A renormalized lower bound for the XZ chain with off-diagonal exchange in a field

Each site n ∈ ℤ has a spin ½, with Pauli matrices Xₙ, Yₙ, Zₙ, and

H = Σₙ [−XₙXₙ₊₁ + 2 (XₙZₙ₊₁ + ZₙXₙ₊₁) + 0.5 ZₙZₙ₊₁ − Zₙ].

Bound the ground-state energy per site, e, by consistent marginals that a matrix-product tensor compresses.

Bounds are rounded outwards (lower ones down, upper ones up). Gaps come from the printed numbers.

Take the matrix-product state with A(↑) = [[10, −2], [2, −1]] and A(↓) = [[−5, −4], [4, 2]]. On the entries 11, 12, 22 of a symmetric M, its transfer map M → ΣAMAᵀ is [[125, 0, 20], [0, −40, −6], [20, 12, 5]], with leading eigenvalue 45 + 4√433 ≈ 128.23. Contracting with the left and right fixed points [[0.861, 0.005], [0.005, 0.139]] and [[0.861, −0.005], [−0.005, 0.139]] (shown rounded) gives ⟨XₙXₙ₊₁⟩ = 0.466054, ⟨XₙZₙ₊₁⟩ = −0.581685, ⟨ZₙXₙ₊₁⟩ = −0.581685, ⟨ZₙZₙ₊₁⟩ = 0.124803 and ⟨Zₙ⟩ = 0.547190, so e ≤ −3.2775. Bond dimension χ = 16 gives e ≤ −3.287841. The best product state found has −2.992654, which puts the correlation energy at about 0.295187. Gaps to −3.287841, in brackets below, are fractions of that.

Minimizing the energy over density matrices of a window whose left and right marginals agree gives e ≥ −4.358 on 2 sites (363%), −3.368 on 3 (27%), −3.342 on 4 (18%), −3.2966 on 5 (3.0%), −3.2929 on 6 (1.7%) and −3.28857 on 7 (0.25%), the last in 4 s.

Beyond six sites, keep only ω = (1⊗W⊗1)ρ(1⊗W⊗1)ᵀ, of side 4χ², where W sends the inner spins to the product of their matrices: ↑↑ → [[96, −18], [18, −3]], ↑↓ → [[−58, −44], [−14, −10]], ↓↑ → [[−58, 14], [44, −10]], ↓↓ → [[9, 12], [−12, −12]], and so on. If R and L multiply in one more spin's matrix on the right and on the left, the next length's ω′ ⪰ 0 has tr_right ω′ = (1⊗R)ω(1⊗R)ᵀ and tr_left ω′ = (L⊗1)ω(L⊗1)ᵀ. The true state meets all these conditions whatever the tensor, so each entry below is a lower bound on e. A column ends when it stalls, closes the gap or grows costly.

sites | side of ρ | the tensor above | a χ = 3 tensor with energy −3.28751 | a χ = 4 tensor with energy −3.287813
8 | 256 | −3.28852 (0.23%), 0.4 s | −3.28852 (0.23%), 1 s | −3.28852 (0.23%), 4 s
12 | 4096 | −3.28808 (0.081%), 0.6 s | −3.287920 (0.027%), 2 s | −3.287865 (0.0081%), 17 s
16 | 65536 | −3.28807 (0.078%), 0.8 s | −3.287909 (0.023%), 4 s | −3.287846 (0.0017%), 35 s
24 | 2²⁴ | −3.28807 (0.078%), 2 s | −3.287908 (0.023%), 8 s | −3.287845 (0.0014%), 70 s

Compression leaves a gap of 0.000004 at best in this table, 182 times smaller than the 0.000729 of seven full sites. A random χ = 2 tensor gives −3.28816 (0.11%) on 12 sites. Altogether −3.287845 ≤ e ≤ −3.287841. The lower bound comes from the table's entry for 24 sites and χ = 4, and the upper from the state with χ = 16, by separate certificates that are not printed.

uncertified mean | optimum on 24 sites, χ = 4 | a trial state of large χ
XₙXₙ₊₁ | 0.4236 | 0.4236
XₙZₙ₊₁ | −0.5947 | −0.5947
ZₙXₙ₊₁ | −0.5947 | −0.5947
ZₙZₙ₊₁ | 0.1513 | 0.1513
Zₙ | 0.5612 | 0.5612